Raising a lower bound a few pairs of Majorana operators at a time: one C–C σ bond and one C–N π bond of the cyanomethyl anion with its C2–C3 bond stretched to 1.55 Å

The cyanomethyl anion (C₂H₂N⁻, SMILES N#C[CH2-], with its heavy atoms numbered from the left), with its C2–C3 bond stretched from 1.35 to 1.55 Å. Bond lengths in Å: N–C2 1.18. We keep 4 electrons in 4 atom-centred combinations of RHF/cc-pVDZ orbitals, and freeze the other 18. They are 1 = sp(C2→C3), 2 = sp(C3→C2), 3 = p(N), 4 = p(C2).

Let a_p and b_p remove an up and a down electron from orbital p, and E_pq = a_p†a_q + b_p†b_q. Then H = Σ h_pq E_pq + ½ Σ (pq|rs) (E_pq E_rs − δ_qr E_ps) is defined by these rounded integrals, with h_pq = h_qp and (pq|rs) = (qp|rs) = (rs|pq). Any others are set to zero. That can drop small repulsion integrals. With that and the rounding, this H is only a model of the active space. Energies are in millihartree.
h11 = −1642, h22 = −1130, h33 = −1212, h44 = −1363, h12 = −451, h13 = −6, h14 = 5, h23 = −2, h24 = −18, h34 = −186
(11|11) = 818, (11|22) = 494, (11|33) = 323, (11|44) = 603, (22|22) = 780, (22|33) = 228, (22|44) = 381, (33|33) = 696, (33|44) = 368, (44|44) = 599
(12|12) = 13, (13|13) = 2, (14|14) = 73, (23|23) = 2, (24|24) = 4, (34|34) = 9
(11|12) = 9, (11|13) = −2, (11|14) = 7, (11|34) = −17, (22|14) = 8, (22|23) = 2, (22|34) = −28, (33|12) = −2, (33|14) = 3, (33|24) = −2, (33|34) = 3, (44|12) = −5, (44|14) = 7, (44|24) = −3
(13|14) = −9, (14|23) = 3, (14|24) = −2, (23|24) = −2

Number the spin orbitals so that c_p = a_p and c_(p+4) = b_p. Take the Majorana operators x_j = c_j† + c_j and w_j = c_j† − c_j, the second without its usual factor of i, to keep everything real. They all anticommute, and x_j† = x_j, w_j† = −w_j, x_j² = 1 and w_j² = −1. The occupation of spin orbital j is (1 − x_j w_j)/2. Then H is the average of this sum and its image under the exchange of up and down, j ↔ j + 4:
−2278.25 − 143 x1w1 + 452.5 x1w2 + 7 x1w3 − 23 x1w4 − 452.5 w1x2 − 7 w1x3 + 23 w1x4 − 353.5 x2w2 + x2w3 + 21.5 x2w4 − w2x3 − 21.5 w2x4 − 48.5 x3w3 + 224 x3w4 − 224 w3x4 − 245.5 x4w4 + 240.5 x1w1x2w2 + 160.5 x1w1x3w3 − 4 x1w1x3w4 + 4 x1w1w3x4 + 265 x1w1x4w4 + 204.5 x1w1x5w5 + 4.5 x1w2x5w5 − x1w3x5w5 + 3.5 x1w4x5w5 − 4.5 w1x2x5w5 + w1x3x5w5 − 3.5 w1x4x5w5 + 247 x1w1x6w6 + 161.5 x1w1x7w7 − 8.5 x1w1x7w8 + 8.5 x1w1w7x8 + 301.5 x1w1x8w8 + 4 x1x2w2w4 + 1.5 x1x2w3w4 − x1w2x3w3 − 1.5 x1w2x3w4 − 1.5 x1w2x4w4 + 3.25 x1w2x5w6 − 6.5 x1w2w5x6 − x1w2x7w7 − 2.5 x1w2x8w8 + 1.5 x1x3w3w4 + 0.5 x1w3x5w7 − 4.5 x1w4x5w7 − x1w3w5x7 + 4.5 w1x4x5w7 + 18.25 x1w4x5w8 + 4.5 x1w4w5x7 − 36.5 x1w4w5x8 + 4 x1w4x6w6 + 1.5 x1w4x6w7 − x1w4x6w8 − 1.5 x1w4w6x7 + x1w4w6x8 + 1.5 x1w4x7w7 + 3.5 x1w4x8w8 − 4 w1x2w2x4 + w1x2x3w3 − 1.5 w1x2w3x4 + 1.5 w1x2x4w4 + 3.25 w1x2w5x6 + w1x2x7w7 + 2.5 w1x2x8w8 + 1.5 w1w2x3x4 − 1.5 w1x3w3x4 + 0.5 w1x3w5x7 − 4.5 w1x4w5x7 + 18.25 w1x4w5x8 − 4 w1x4x6w6 − 1.5 w1x4x6w7 + w1x4x6w8 + 1.5 w1x4w6x7 − w1x4w6x8 − 1.5 w1x4x7w7 − 3.5 w1x4x8w8 + 113 x2w2x3w3 − 13 x2w2x3w4 + 13 x2w2w3x4 + 188.5 x2w2x4w4 + 195 x2w2x6w6 + x2w3x6w6 − w2x3x6w6 + 114 x2w2x7w7 − 14 x2w2x7w8 + 14 x2w2w7x8 + 190.5 x2w2x8w8 − x2x3w3w4 + 0.5 x2w3x6w7 − x2w4x6w7 − x2w3w6x7 + w2x4x6w7 + x2w4x6w8 + x2w4w6x7 − 2 x2w4w6x8 − x2w4x7w7 − 1.5 x2w4x8w8 + w2x3w3x4 + 0.5 w2x3w6x7 − w2x4w6x7 + w2x4w6x8 + w2x4x7w7 + 1.5 w2x4x8w8 + 179.5 x3w3x4w4 + 174 x3w3x7w7 + 1.5 x3w4x7w7 − 1.5 w3x4x7w7 + 184 x3w3x8w8 + 2.25 x3w4x7w8 − 4.5 x3w4w7x8 + 2.25 w3x4w7x8 + 149.75 x4w4x8w8

E₀ is the lowest energy of this finite-basis H for N↑ = 2 up and N↓ = 2 down electrons. ⟨H⟩ is linear in the moments, the expectation values of products of Majorana operators. As H is real, we can take the state to be real. Then products that are minus their own adjoint have moment zero, and so do those that change N↑ by an odd number. We also average the state over the exchange, so that images have the same moment. Minimizing ⟨H⟩ over all values of the moments that meet a chosen set of necessary conditions is a semidefinite program, and gives a lower bound (the moment or sum-of-squares hierarchy, or bootstrap).

The conditions that we impose are:
- Box bounds: every moment is within ±1.
- The square O†O has ⟨O†O⟩ ≥ 0 for every real combination O of the operators in a chosen basis, so that their moment matrix ⟨A†B⟩ is positive semidefinite. The basis can hold 1 and any product of two Majorana operators. The matrix has two blocks: mixed, for those that change N↑ by one, and same-spin, for the others. A moment enters the program when it first appears in H or in a condition, so a larger basis can bring new unknowns. So we test a candidate on the known part of its matrix, leaving out the operators whose products with it are new moments.
- Sum rules: ⟨(2N↑ − 4)P⟩ = ⟨(2N↓ − 4)P⟩ = 0 for every operator P that the basis can hold, where 2N↑ = 4 − x1w1 − x2w2 − x3w3 − x4w4 and 2N↓ = 4 − x5w5 − x6w6 − x7w7 − x8w8.

This H is small enough to diagonalize, so we do that first. To make a trial state, we take the main kets of the exact lowest state, and optimize and round their amplitudes. This trial state, which we don't normalize, gives an upper bound. Its kets give the occupations of the spin orbitals, whose creators stand in that order.
ψ = 100|10101010⟩ + 93|01101010⟩ + 93|10100110⟩ + 91|10010110⟩ + 91|01101001⟩ + 90|10011010⟩ + 90|10101001⟩ + 87|01011010⟩ + 87|10100101⟩ + 64|01010110⟩ + 64|01100101⟩ + 63|01100110⟩ + 48|01011001⟩ + 48|10010101⟩ + 45|10011001⟩ + 37|01010101⟩ + 5|10101100⟩ − 5|00111100⟩ + 5|11001010⟩ − 5|11000011⟩ − 5|00110011⟩ + 4|01101100⟩ + 4|11000110⟩ + 2|10011100⟩ + 2|01011100⟩ + 2|11001001⟩ + 2|11000101⟩
Its energy is U ≈ −4105.424. By the gap we mean U minus the lower bound, and by a gain or loss a rise or fall of the lower bound. We also use E₀ to judge our progress and decide when to stop.

We start with these operators in the basis:
Block same-spin: all but x5x6, x5w6, x5x7, x5w7, x5x8, x5w8, w5x6, w5w6, w5x7, w5w7, w5x8, w5w8, x6x7, x6w7, x6x8, x6w8, w6x7, w6w7, w6x8, w6w8, x7x8, x7w8, w7x8 and w7w8
The bound is then −4265.7.

At each step we look for single operators or small groups that would rule out the current minimizer, and shortlist them, mainly by cheap estimates that use ψ. We try each candidate by solving again, and keep the one that raises the bound most per operator. Those that we show or work through are picked afterwards: the winner, and a sample that favours large gains and violations. Choices are made before rounding, and ties or very near ties are broken arbitrarily. Gains, losses and computed bounds follow from the rounded gaps, so a very small gain or loss shows as zero. Moments, matrix entries, weights and other diagnostics are each rounded from unrounded values, so they can disagree in the last digits, or show as zero when small. Numbers are computed in floating point unless they are called proved. Proved bounds are rounded outwards, and the windows between them come from the printed numbers. By the minimizer we mean the optimal moments, taken near their analytic centre if they aren't unique.

The dual solution is a certificate: it writes ⟨H⟩ as the bound plus nonnegative terms, such as weighted squares. A term's slack is its value in ψ, so the slacks add up to the gap and show where the bound, or ψ, falls short. In a tight certificate, an operator's square can therefore have a large weight only if the operator nearly annihilates ψ. A certificate's split into squares isn't unique, so squares that we quote in different places can come from different splits.

Step 1. The gap is 160.3. We try 30 candidates, and show 9.
(a) The minimizer has ⟨x1w4w6x7⟩ = 1 (−0.02 in ψ; coefficient −1.5 in ⟨H⟩, counting every term with this moment), ⟨x1w4x5w8⟩ = −1 (−0.03 in ψ; coefficient 18.25 in ⟨H⟩) and ⟨x1w2x3w4⟩ = 0.91. For O = x1w4 − w2x3 + x5w8,
⟨O†O⟩ = 3 − 2⟨x1w2x3w4⟩ + 2⟨x1w4x5w8⟩ − 2⟨x1w4w6x7⟩ = 3.00 − 1.82 − 2.00 − 2.00 = −2.82, against 1.2 in ψ.
Adding x5w8 would bring in 4 new moments, and constrain ⟨x1w4w5x8⟩, ⟨x1w4x5w8⟩, ⟨x1w4x5w7⟩, ⟨x1w4w5x7⟩ and 4 more, whose box-bound terms have slack 35 + 18 + 4 + 4 + 5 = 66. It gains 62.9.
(b) The minimizer has ⟨w1x4w6x7⟩ = −1 (0.02 in ψ; coefficient 1.5 in ⟨H⟩) and ⟨x1w4w5x8⟩ = 1 (0.03 in ψ; coefficient −36.5 in ⟨H⟩). For O = x1w4 − w2x3 − w5x8,
⟨O†O⟩ = 3 − 2⟨x1w2x3w4⟩ − 2⟨x1w4w5x8⟩ + 2⟨w1x4w6x7⟩ = 3.00 − 1.82 − 2.00 − 2.00 = −2.82, against 1.2 in ψ.
Adding w5x8 would bring in 4 new moments, and constrain ⟨x1w4w5x8⟩, ⟨w1x4w5x8⟩, ⟨w1x4x5w7⟩, ⟨w1x4w5x7⟩ and 4 more, whose box-bound terms have slack 35 + 18 + 4 + 4 + 5 = 66. It gains 62.9.
Gains from other candidates: x5w6 → 19.4; x5w7 → 10.0; x5w8, w5x8 and x6w8 → 100.4; x5w8, w5x8 and w6x7 → 98.9; w5w6 → 2.3; x7x8 → 2.3; w1x5, w1w6 and x2x5 → 12.3.
We keep x5w8.

Step 2. The gap is 97.4. We try 29 candidates, and show 9.
Terms with most slack, taking at most one from each block: 18(1 + ⟨w1x4w5x8⟩) has 18; 6.5(1 − ⟨x1w2w5x6⟩) has 13; 4.5(1 − ⟨x3w4w7x8⟩) has 9.
(a) The minimizer has ⟨x1w2w5x6⟩ = 1 (−0.97 in ψ; coefficient −6.5 in ⟨H⟩), ⟨x1w2⟩ = −0.97 and ⟨w1x2⟩ = 0.97. For O = w1x5 + w1w6 + x2x5,
⟨O†O⟩ = 3 + 2⟨x1w2⟩ − 2⟨w1x2⟩ − 2⟨x1w2w5x6⟩ = 3.00 − 1.94 − 1.94 − 2.00 = −2.88, against 1.0 in ψ.
Adding w1x5, w1w6 and x2x5 would constrain ⟨x1w2w5x6⟩, whose box-bound term has slack 13. They gain 12.1.
(b) The minimizer has ⟨w1x4x6w7⟩ = 1 (−0.02 in ψ; coefficient −1.5 in ⟨H⟩), ⟨w1x4w5x8⟩ = −1 (−0.03 in ψ; coefficient 18.25 in ⟨H⟩) and ⟨w1x2w3x4⟩ = 0.92. For O = w1x4 − x2w3 + w5x8,
⟨O†O⟩ = 3 − 2⟨w1x2w3x4⟩ + 2⟨w1x4w5x8⟩ − 2⟨w1x4x6w7⟩ = 3.00 − 1.84 − 2.00 − 2.00 = −2.84, against 1.2 in ψ.
Adding w5x8 would bring in 4 new moments, and constrain ⟨w1x4w5x8⟩, ⟨w1x4x5w7⟩, ⟨w1x4w5x7⟩, ⟨w1x4x6w7⟩ and 3 more, whose box-bound terms have slack 18 + 4 + 4 + 2 + 4 = 32. It gains 32.6.
Gains from other candidates: x5w6 → 19.3; x5w7 → 6.0; w5x6 → 19.3; w5x8, x6w7 and w6x8 → 39.9; w5x8, x6w8 and w6x8 → 40.6; x6w8 → 5.7; w6x7 → 5.0.
We keep w5x8.

Step 3. The gap is 64.8. We try 28 candidates, and show 13.
Terms with most slack: 6.5(1 − ⟨x1w2w5x6⟩) has 13; 4.5(1 − ⟨x3w4w7x8⟩) has 9; 3.3(1 + ⟨x1w2x5w6⟩) has 6.
(a) The minimizer has ⟨x2w4x6w7⟩ = 1 (0.01 in ψ; coefficient −1 in ⟨H⟩), ⟨w2x4x6w7⟩ = −1 (−0.01 in ψ; coefficient 1 in ⟨H⟩), ⟨x2w3x6w7⟩ = −1 (−0.02 in ψ; coefficient 0.5 in ⟨H⟩), ⟨x2w2w3x4⟩ = 0.17 and ⟨x2w2x4w4⟩ = 0.05. For O = x6w7 + 0.6 x2w3 − 0.6 x2w4 + 0.6 w2x4,
⟨O†O⟩ = 2.08 + 1.2⟨x2w3x6w7⟩ − 1.2⟨x2w4x6w7⟩ + 1.2⟨w2x4x6w7⟩ − 0.72⟨x2w2w3x4⟩ − 0.72⟨x2w2x4w4⟩ = 2.08 − 1.20 − 1.20 − 1.20 − 0.12 − 0.04 = −1.68, against 1.9 in ψ.
Adding x6w7 would bring in 6 new moments, and constrain ⟨x2w4x6w7⟩, ⟨w2x4x6w7⟩, ⟨x2w3w6x7⟩ and ⟨x2w3x6w7⟩, whose box-bound terms have slack 1 + 1 + 1 + 0 = 3. It gains 3.4.
(b) The minimizer has ⟨x1w2x5w6⟩ = −1 (0.97 in ψ; coefficient 3.25 in ⟨H⟩) and ⟨x1w2⟩ = −0.97. For O = x1w2 + x5w6 + 1,
⟨O†O⟩ = 3 + 2⟨x1w2x5w6⟩ + 4⟨x1w2⟩ = 3.00 − 2.00 − 3.88 = −2.88, against 1.0 in ψ.
Adding x5w6 would bring in 8 new moments, and constrain ⟨x1w2w5x6⟩ and ⟨x1w2x5w6⟩, whose box-bound terms have slack 13 + 6 = 19. It gains 19.5.
Gains from other candidates: x5x6 → 1.7; w5x6 → 19.5; x6w7, x6w8 and w6x7 → 8.8; x6w8 → 4.9; x6w8 and w6x7 → 7.3; x6w8 and w6x8 → 8.0; w6x7 → 3.4; x7x8 → 1.8; x7w8 → 14.0; w7x8 → 14.0; x1w5, x1x6 and w2w5 → 12.2.
We keep x5w6. To see why x5w6 and the constant go together, note that x5w6|10100110⟩ = −|10101010⟩. These kets have amplitudes 93 and 100 in ψ, so they cancel in x5w6 + 0.93. Its square averages to 0.053 in ψ, against 1.0 for x5w6 alone. The new certificate has x5w6 in the square of x2w2 − 0.51 x5w6 + 0.23 w1x2 − 0.89 + …, with weight 28, and its cross terms with x5w6 supply all of the coefficient −6.5 of ⟨x1w2w5x6⟩ in ⟨H⟩.

Step 4. The gap is 45.3. We try 27 candidates, and show 10.
Terms with most slack: 4.5(1 − ⟨x3w4w7x8⟩) has 9; 3.3(1 + ⟨w1x2w5x6⟩) has 6; 2.3(1 + ⟨x3w4x7w8⟩) has 4.3.
(a) The minimizer has ⟨x3w4w7x8⟩ = 1 (−0.92 in ψ; coefficient −4.5 in ⟨H⟩), ⟨x3w4⟩ = −0.92 and ⟨w3x4⟩ = 0.92. For O = x3w7 + x3x8 + w4x8,
⟨O†O⟩ = 3 − 2⟨w3x4⟩ − 2⟨x3w4w7x8⟩ + 2⟨x3w4⟩ = 3.00 − 1.84 − 2.00 − 1.84 = −2.68, against 1.1 in ψ.
Adding x3w7, x3x8 and w4x8 would constrain ⟨x3w4w7x8⟩, whose box-bound term has slack 8.6. They gain 7.6.
(b) The minimizer has ⟨x2w4w6x8⟩ = 1 (−0.01 in ψ; coefficient −2 in ⟨H⟩), ⟨x2w4x6w7⟩ = 1 (0.01 in ψ; coefficient −1 in ⟨H⟩), ⟨w2x4w6x7⟩ = 1 (0.01 in ψ; coefficient −1 in ⟨H⟩), ⟨x2w2x3w4⟩ = −0.17, ⟨x2w2w3x4⟩ = 0.17 and ⟨x2w3w6x7⟩ = 1. For O = x2w4 + w2x3 − x6w7 − w6x8,
⟨O†O⟩ = 4 + 2⟨x2w2x3w4⟩ − 2⟨x2w4x6w7⟩ − 2⟨x2w4w6x8⟩ − 2⟨x2w3w6x7⟩ − 2⟨w2x4w6x7⟩ − 2⟨x2w2w3x4⟩ = 4.00 (diagonal) − 8.68 (cross terms) = −4.68, against 3.4 in ψ.
Adding x6w7 and w6x8 would bring in 10 new moments, and constrain ⟨x2w4w6x8⟩, ⟨w2x4w6x8⟩, ⟨x2w4x6w7⟩, ⟨w2x4x6w7⟩ and 3 more, whose box-bound terms have slack 2.0 + 1.0 + 1.0 + 1.0 + 2.5 = 7.5. They gain 7.1, and separately they gain 3.3 and 4.7.
Gains from other candidates: x5w7 → 1.5; w5x6 → 6.1; w5w6 → 0.8; w5x7 → 1.5; x6w8 and w6x8 → 7.8; x7x8 → 1.5; x7w8 → 13.6; w7x8 → 13.6.
We keep x7w8. Note that x7w8|10101001⟩ = −|10101010⟩. These kets have amplitudes 90 and 100 in ψ, so they cancel in x7w8 + 0.9. Its square averages to 0.13 in ψ, against 1.0 for x7w8 alone. The new certificate has x7w8 in the square of x3w3 − 0.94 x2w2 + 0.48 x7w8 − 0.2 w3x4 + 1.05 + …, with weight 23, and its cross terms with x7w8 supply all of the coefficient −4.5 of ⟨x3w4w7x8⟩ in ⟨H⟩.

In tables, O combines the new operators, and perhaps some already in the basis, so that its square has a negative average at the minimizer.

Step 5. The gap is 31.7. We try 26 candidates, and show 9.
Terms with most slack: 3.3(1 + ⟨w1x2w5x6⟩) has 6; 2.3(1 + ⟨w3x4w7x8⟩) has 4.3.
The off-diagonal moments that lower the minimizer's energy most, relative to ψ, are ⟨w1x2w5x6⟩ = −1 (0.97 in ψ; coefficient 3.25 in ⟨H⟩), ⟨w3x4w7x8⟩ = −1 (0.92 in ψ; coefficient 2.25 in ⟨H⟩), ⟨x2w4w6x8⟩ = 1 (−0.01 in ψ; coefficient −2 in ⟨H⟩) and ⟨x1w4w5x8⟩ = 0.08 (0.03 in ψ; coefficient −36.5 in ⟨H⟩).
add | O | ⟨O†O⟩ | in ψ | gain
x5w7 | x5w7 + 0.7 x1w3 − 0.7 w1x3 | −0.87 | 2.0 | 1.4
w5x6 | w1x2 + w5x6 − 1 | −2.9 | 1.0 | 6.1
x6w7 | x6w7 + 0.6 x2w3 − 0.6 x2w4 + 0.6 w2x4 | −1.7 | 1.9 | 3.2
x6w7, x6w8, w6x8 | x2w3 + w2x4 + 0.8 x6w7 − 0.8 x6w8 + 0.8 w6x8 | −6.2 | 3.3 | 9.0
x6w8 | x6w8 − 0.6 x2w3 + 0.6 x2w4 − 0.6 w2x4 | −1.7 | 2.0 | 4.6
x6w8, w6x7 | x2w3 + w2x4 − x6w8 − w6x7 | −4.6 | 3.4 | 6.9
w6x7 | w6x7 − 0.6 x2w3 + 0.6 x2w4 − 0.6 w2x4 | −1.7 | 1.9 | 3.2
w7x8 | w3x4 + w7x8 − 1 | −2.7 | 1.1 | 3.9
w1w5, w1x6, x2w5 | w1w5 + w1x6 + x2w5 | −2.9 | 1.0 | 6.0
We keep w5x6.

Step 6. The gap is 25.62. We try 25 candidates, and show 9.
(a) The minimizer has ⟨x2w4x6w8⟩ = −1 (0.01 in ψ; coefficient 1 in ⟨H⟩), ⟨x2w4w6x8⟩ = 1 (−0.01 in ψ; coefficient −2 in ⟨H⟩), ⟨x2w4x6w7⟩ = 1 (0.01 in ψ; coefficient −1 in ⟨H⟩), ⟨x2w2w3x4⟩ = 0.15 and ⟨x2w2x4w4⟩ = 0.05. For O = x6w8 − 0.6 x2w3 + 0.6 x2w4 − 0.6 w2x4,
⟨O†O⟩ = 2.08 − 1.2⟨x2w4x6w7⟩ + 1.2⟨x2w4x6w8⟩ − 1.2⟨x2w4w6x8⟩ − 0.72⟨x2w2w3x4⟩ − 0.72⟨x2w2x4w4⟩ = 2.08 − 1.20 − 1.20 − 1.20 − 0.11 − 0.04 = −1.67, against 2.0 in ψ.
Adding x6w8 would bring in the new moments ⟨x1w3x6w8⟩, ⟨w1x3x6w8⟩ and ⟨x2w4w7x8⟩, and constrain ⟨x2w4w6x8⟩, ⟨x2w4x6w8⟩, ⟨x2w4x6w7⟩ and ⟨x2w4w6x7⟩, whose box-bound terms have slack 2.0 + 1.0 + 1.0 + 1.0 = 5.0. It gains 4.61.
(b) The minimizer has ⟨w2x4x6w7⟩ = −1 (−0.01 in ψ; coefficient 1 in ⟨H⟩). For O = x2w3 − 0.7 x6w8 + 0.7 w6x8,
⟨O†O⟩ = 1.98 − 1.4⟨x2w4x6w7⟩ + 1.4⟨w2x4x6w7⟩ − 0.98⟨x2w2x4w4⟩ = 1.98 − 1.40 − 1.40 − 0.05 = −0.87, against 1.9 in ψ.
Adding x6w8 and w6x8 would bring in 6 new moments, and constrain ⟨x2w4w6x8⟩, ⟨x2w4x6w8⟩, ⟨w2x4w6x8⟩, ⟨x2w4x6w7⟩ and 3 more, whose box-bound terms have slack 2.0 + 1.0 + 1.0 + 1.0 + 3.0 = 8.0. They gain 7.62, and separately they gain 4.61 and 4.60.
Gains from other candidates: w5x7 → 1.46; x6w7 → 3.21; x6w8 and w6x7 → 6.97; x6w8, w6x7 and w6x8 → 9.01; w6x7 → 3.21; w7x8 → 3.93; w3w7, w3x8 and x4w7 → 3.80.
We keep x6w8.

Step 7. The gap is 21.01. We try 23 candidates, and show 6.
Off the diagonal, the energy is lowered most by ⟨w3x4w7x8⟩ = −1 (0.92 in ψ; coefficient 2.25 in ⟨H⟩), ⟨x1w4x5w8⟩ = −0.14 (−0.03 in ψ; coefficient 18.25 in ⟨H⟩) and ⟨w1x4w5x8⟩ = −0.14 (−0.03 in ψ; coefficient 18.25 in ⟨H⟩).
add | O | ⟨O†O⟩ | in ψ | gain
x6w7 | x6w7 + 0.6 x2w3 + 0.6 w2x4 − 0.5 w2x3 | −1.5 | 1.8 | 2.33
x6w7, w6x8 | x2w3 + w2x4 + x6w7 + w6x8 | −4.6 | 3.4 | 4.40
w6x7 | w6x7 − 0.6 x2w3 − 0.6 w2x4 + 0.5 w2x3 | −1.5 | 1.8 | 2.36
w6x8 | w6x8 + 0.6 x2w3 + 0.6 w2x4 − 0.5 w2x3 | −1.5 | 1.9 | 3.01
w7x8 | w3x4 + w7x8 − 1 | −2.7 | 1.1 | 3.94
w3x8, x4w7, x4x8 | w3x8 + x4w7 + x4x8 | −2.7 | 1.1 | 3.80
We keep w7x8.

Step 8. The gap is 17.07. We try 22 candidates, and show 7.
Terms with most slack: the square of w1x4 − 0.99 x1w4 + 0.77 x2x4 − 0.76 w2w4 + … with weight 47 has 3.7; 1.0(1 − ⟨x1w3w5x7⟩) has 1.0; 1.0(1 + ⟨w2x4w6x8⟩) has 1.0.
add | O | ⟨O†O⟩ | in ψ | gain
x6w7 | x6w7 + 0.6 x2w3 + 0.6 w2x4 − 0.5 w2x3 | −1.5 | 1.8 | 2.33
x6w7, w6x7, w6x8 | x2w3 + w2x4 + 0.8 x6w7 − 0.8 w6x7 + 0.8 w6x8 | −6.1 | 3.4 | 4.94
x6w7, w6x8 | x2w3 + w2x4 + x6w7 + w6x8 | −4.6 | 3.4 | 4.40
w6x7 | w6x7 − 0.6 x2w3 − 0.6 w2x4 + 0.5 w2x3 | −1.5 | 1.8 | 2.36
w6x8 | w6x8 + 0.6 x2w3 + 0.6 w2x4 − 0.5 w2x3 | −1.5 | 1.9 | 3.01
x1x7, w3w5, w3x6 | w3w5 + 0.7 x1x7 + 0.7 w3x6 | −0.77 | 0.64 | 0.73
x2x8, w3x5, w3w6 | w3w6 − 0.7 x2x8 + 0.7 w3x5 | −0.77 | 0.60 | 0.73
We keep w6x8.

Step 9. The gap is 14.06. We try 21 candidates, and show 7.
Off the diagonal, the energy is lowered most by ⟨x1w4w5x8⟩ = 0.10 (0.03 in ψ; coefficient −36.5 in ⟨H⟩), ⟨x1w4x5w8⟩ = −0.10 (−0.03 in ψ; coefficient 18.25 in ⟨H⟩) and ⟨w1x4w5x8⟩ = −0.10 (−0.03 in ψ; coefficient 18.25 in ⟨H⟩).
add | O | ⟨O†O⟩ | in ψ | gain
x5w7 | x5w7 + 0.6 x1w3 − 0.6 w1x3 − 0.5 w6x8 | −1.3 | 1.1 | 1.48
w5x7 | w5x7 − 0.6 x1w3 + 0.6 w1x3 − 0.5 x6w8 | −1.3 | 1.1 | 1.48
x6w7 | x6w7 + 0.6 x2w3 − 0.6 w2x3 − 0.5 w5x8 | −1.2 | 1.1 | 1.39
w6x7 | w6x7 − 0.6 x2w3 + 0.6 w2x3 − 0.5 x5w8 | −1.2 | 1.1 | 1.39
w1w6, x2w6, w3x7 | x2w6 + 0.7 w1w6 + 0.7 w3x7 | −0.77 | 0.59 | 0.73
x2x5, x2w6, w3x7 | x2w6 + 0.7 x2x5 + 0.7 w3x7 | −0.77 | 0.59 | 0.73
x2x7, w3x5, w3w6 | w3w6 + 0.7 x2x7 + 0.7 w3x5 | −0.77 | 0.59 | 0.73
We keep x5w7.

If a square averages to −v at the minimizer, forcing it up to zero should raise the bound by about kv²/2, where k is its stiffness. A new operator often gains more than that, since it allows other squares too. One extra solve gives the stiffness of every square: 1/k = gᵀ(∇²Φ)⁻¹g, where g is the gradient of that average with respect to the independent moments, and Φ = −μ Σ log det is the interior-point solver's barrier, summed over the blocks and scalar inequalities, at the central path's point with μ = gap/200. These estimates can be a poor guide, so we leave them out at steps where box bounds account for much of the gap, and out of a step's table, or its set of worked examples, if that has an estimate far above the gap.

Step 10. The gap is 12.58. We try 21 candidates, and show 5.
Terms with most slack: the square of w1x4 − 0.98 x1w4 + 0.75 x2x4 − 0.75 w2w4 + … with weight 50 has 3.7; 1.0(1 − ⟨x2w3w6x7⟩) has 1.0.
(a) The minimizer has ⟨x2w3x6w7⟩ = −1 (−0.02 in ψ; coefficient 0.5 in ⟨H⟩), ⟨x2w3w6x7⟩ = 1 (0.02 in ψ; coefficient −1 in ⟨H⟩), ⟨w1x2w3x4⟩ = 0.92, ⟨w1x4x6w7⟩ = −0.15, ⟨w1x4w6x7⟩ = 0.00 and ⟨x2w2x3w3⟩ = −0.05. For O = x6w7 + 0.6 x2w3 − 0.6 w2x3 − 0.5 w5x8,
⟨O†O⟩ = 1.97 + 1.2⟨x2w3x6w7⟩ − 1.2⟨x2w3w6x7⟩ − ⟨w1x2w3x4⟩ − 0.72⟨x2w2x3w3⟩ − 0.6⟨w1x4x6w7⟩ + 0.6⟨w1x4w6x7⟩ = 1.97 (diagonal) − 3.19 (cross terms) = −1.22, against 1.1 in ψ.
Adding x6w7 would bring in the new moment ⟨w1x3x6w7⟩, and give the enlarged matrix the lowest eigenvalue −1.0, whose eigenvector's square has stiffness 10, which suggests a gain of 5.0. It gains 1.35.
(b) The minimizer has ⟨w2x3w6x7⟩ = −1 (−0.02 in ψ; coefficient 0.5 in ⟨H⟩). For O = w6x7 − 0.7 x2w3 + 0.7 w2x3,
⟨O†O⟩ = 1.98 − 1.4⟨x2w3w6x7⟩ + 1.4⟨w2x3w6x7⟩ − 0.98⟨x2w2x3w3⟩ = 1.98 − 1.40 − 1.40 + 0.05 = −0.77, against 2.0 in ψ.
Adding w6x7 would bring in the new moment ⟨w1x3w6x7⟩, and give eigenvalue −1.0 and stiffness 10, so we expect 5.0. It gains 1.33.
Gains from other candidates: w5x7 → 0.56; w6w7 → 0.02; w2w7, x3w5 and x3x6 → 0.73.
We keep x6w7.

Step 11. The gap is 11.23. We try 20 candidates, and show 6.
Gains from some candidates: w5x7 → 0.52; w6x7 → 0.50; w1w5, x2w5 and x3x7 → 0.36; w1x7, x2x7 and x3w5 → 0.36; w1x7, x3w5 and x3x6 → 0.36; w2x7, x3x5 and x3w6 → 0.36.
A larger group can help where its members can't. So when progress is slow, we may also add many of a block's operators at once, and repeatedly drop those that the certificate needs least. Of the groups along the way that are small enough for one step (never over 14) and keep over 15% of the gain that the pruning starts with, we take the one that gains most per operator. Blocks that lack fewer than four operators are left out. A dash means that the operators added gain too little to be worth pruning, or that pruning left no such group. In block mixed the pruning starts from only 40 of the missing operators.
block | missing operators | gain from all | group left by pruning | its gain | per operator
same-spin | 14 | 1.03 | – | – | –
mixed | 64 | 8.32 | w1x5, w1w6, x2x5, x2w6, w2w5, w2x6, w2w6 | 1.91 | 0.27
We keep w5x7.

Step 12. The gap is 10.71. We try 19 candidates, and show 5.
(a) The minimizer has ⟨w2x3w6x7⟩ = −1 (−0.02 in ψ; coefficient 0.5 in ⟨H⟩) and ⟨x1w2⟩ = −0.96. For O = w2x3 + 0.7 x1x3 + 0.7 w6x7,
⟨O†O⟩ = 1.98 + 1.4⟨x1w2⟩ + 1.4⟨w2x3w6x7⟩ = 1.98 − 1.34 − 1.40 = −0.76, against 0.59 in ψ.
Adding w6x7 would give eigenvalue −0.70 and stiffness 6.6, so we expect 1.6. It gains 0.51.
(b) For O = x3w6 + 0.7 w2x7 + 0.7 x3x5,
⟨O†O⟩ = 1.98 + 1.4⟨w2x3w6x7⟩ + 1.4⟨x1w2⟩ = 1.98 − 1.40 − 1.34 = −0.76, against 0.59 in ψ.
Adding w2x7, x3x5 and x3w6 would give eigenvalue −0.39 and stiffness 10, so we expect 0.76. They gain 0.37.
Gains from other candidates: x1w6, w2w6 and x3x7 → 0.37; x1x7, w2x7 and x3w6 → 0.37; w2x5, w2w6 and x3x7 → 0.37.
We keep w6x7.

Step 13. The gap is 10.20.
Off the diagonal, the energy is lowered most by ⟨x1w4w5x8⟩ = 0.11 (0.03 in ψ; coefficient −36.5 in ⟨H⟩), ⟨x1w4x5w8⟩ = −0.10 (−0.03 in ψ; coefficient 18.25 in ⟨H⟩) and ⟨w1x4w5x8⟩ = −0.10 (−0.03 in ψ; coefficient 18.25 in ⟨H⟩).
We find no single operator or small group that rules out the minimizer.
We again add many operators at once and prune them. In block mixed the pruning starts from only 40 of the missing operators.
block | missing operators | gain from all | group left by pruning | its gain | per operator
same-spin | 12 | 0.00 | – | – | –
mixed | 64 | 7.37 | x1w5, x1w6, w1x5, x2w5, x2x6, w2x5, w2w5, w2x6, w2w6, x3x8, x3w8 | 2.30 | 0.21
We keep x1w5, x1w6, w1x5, x2w5, x2x6, w2x5, w2w5, w2x6, w2w6, x3x8 and x3w8.

With 23 operators added, the bound is −4113.32 and the gap is 7.90. We stop here to keep the program small.

Gains from completing one block: same-spin → 0.25; mixed → 5.07.
Putting every allowed operator into the basis would leave a gap of 1.561.

To see which of the first 12 choices still matter, we take each out of the final basis in turn:
operators | gain when added | loss if removed now
x5w8 | 62.9 | 19.17
w5x8 | 32.6 | 18.04
x5w6 | 19.5 | 0.00
x7w8 | 13.6 | 3.95
w5x6 | 6.1 | 6.40
x6w8 | 4.61 | 1.10
w7x8 | 3.94 | 3.95
w6x8 | 3.01 | 1.13
x5w7 | 1.48 | 0.63
x6w7 | 1.35 | 0.49
w5x7 | 0.52 | 0.59
w6x7 | 0.51 | 0.90

The sum-of-squares certificate for the conditions that we chose, rounded to rational numbers and verified in exact arithmetic, proves E₀ ≥ −4113.33. These are some of its main squares:
weight | operator | slack
208 | x3w3 + 0.62 x3x4 + 0.34 x7w7 − 0.33 w3w4 + … | 1.9
125 | w2w5 + 0.5 x1w5 + 0.44 w2x6 + 0.37 w2x5 + … | 0.4
99 | x2w2 − 0.71 x1x2 + 0.63 x1w2 + 0.5 x6w6 + … | 0.5
80 | w2w6 + 0.77 w2x5 + 0.36 x2x6 + 0.22 x2w5 + … | 0.4
49 | w1x4 − 0.81 x1w4 + 0.8 x2x4 − 0.54 w2w4 + … | 2.3
45 | w1x2 + 0.71 x1w2 − 0.64 x1w1 − 0.62 x1x2 + … | 0.5
Note that x3w3|10011010⟩ = −x3x4|10101010⟩. These kets have amplitudes 90 and 100 in ψ, so they cancel in x3w3 + 0.9 x3x4. Its square averages to 0.13 in ψ, against 1.0 for x3w3 alone.
Note that w2w5|01101010⟩ = −x1w5|10101010⟩. These kets have amplitudes 93 and 100 in ψ, so they cancel in w2w5 + 0.93 x1w5. Its square averages to 0.053 in ψ, against 1.0 for w2w5 alone.
Note that x2w2|01101010⟩ = x1x2|10101010⟩. These kets have amplitudes 93 and 100 in ψ, so they cancel in x2w2 − 0.93 x1x2. Its square averages to 0.053 in ψ, against 1.0 for x2w2 alone.

With the trial state, we have proved −4113.33 ≤ E₀ ≤ −4105.42, a window of 7.91. Our earlier diagonalization gave E₀ ≈ −4105.50, so the lower bound is off by 7.83 and the upper by 0.08.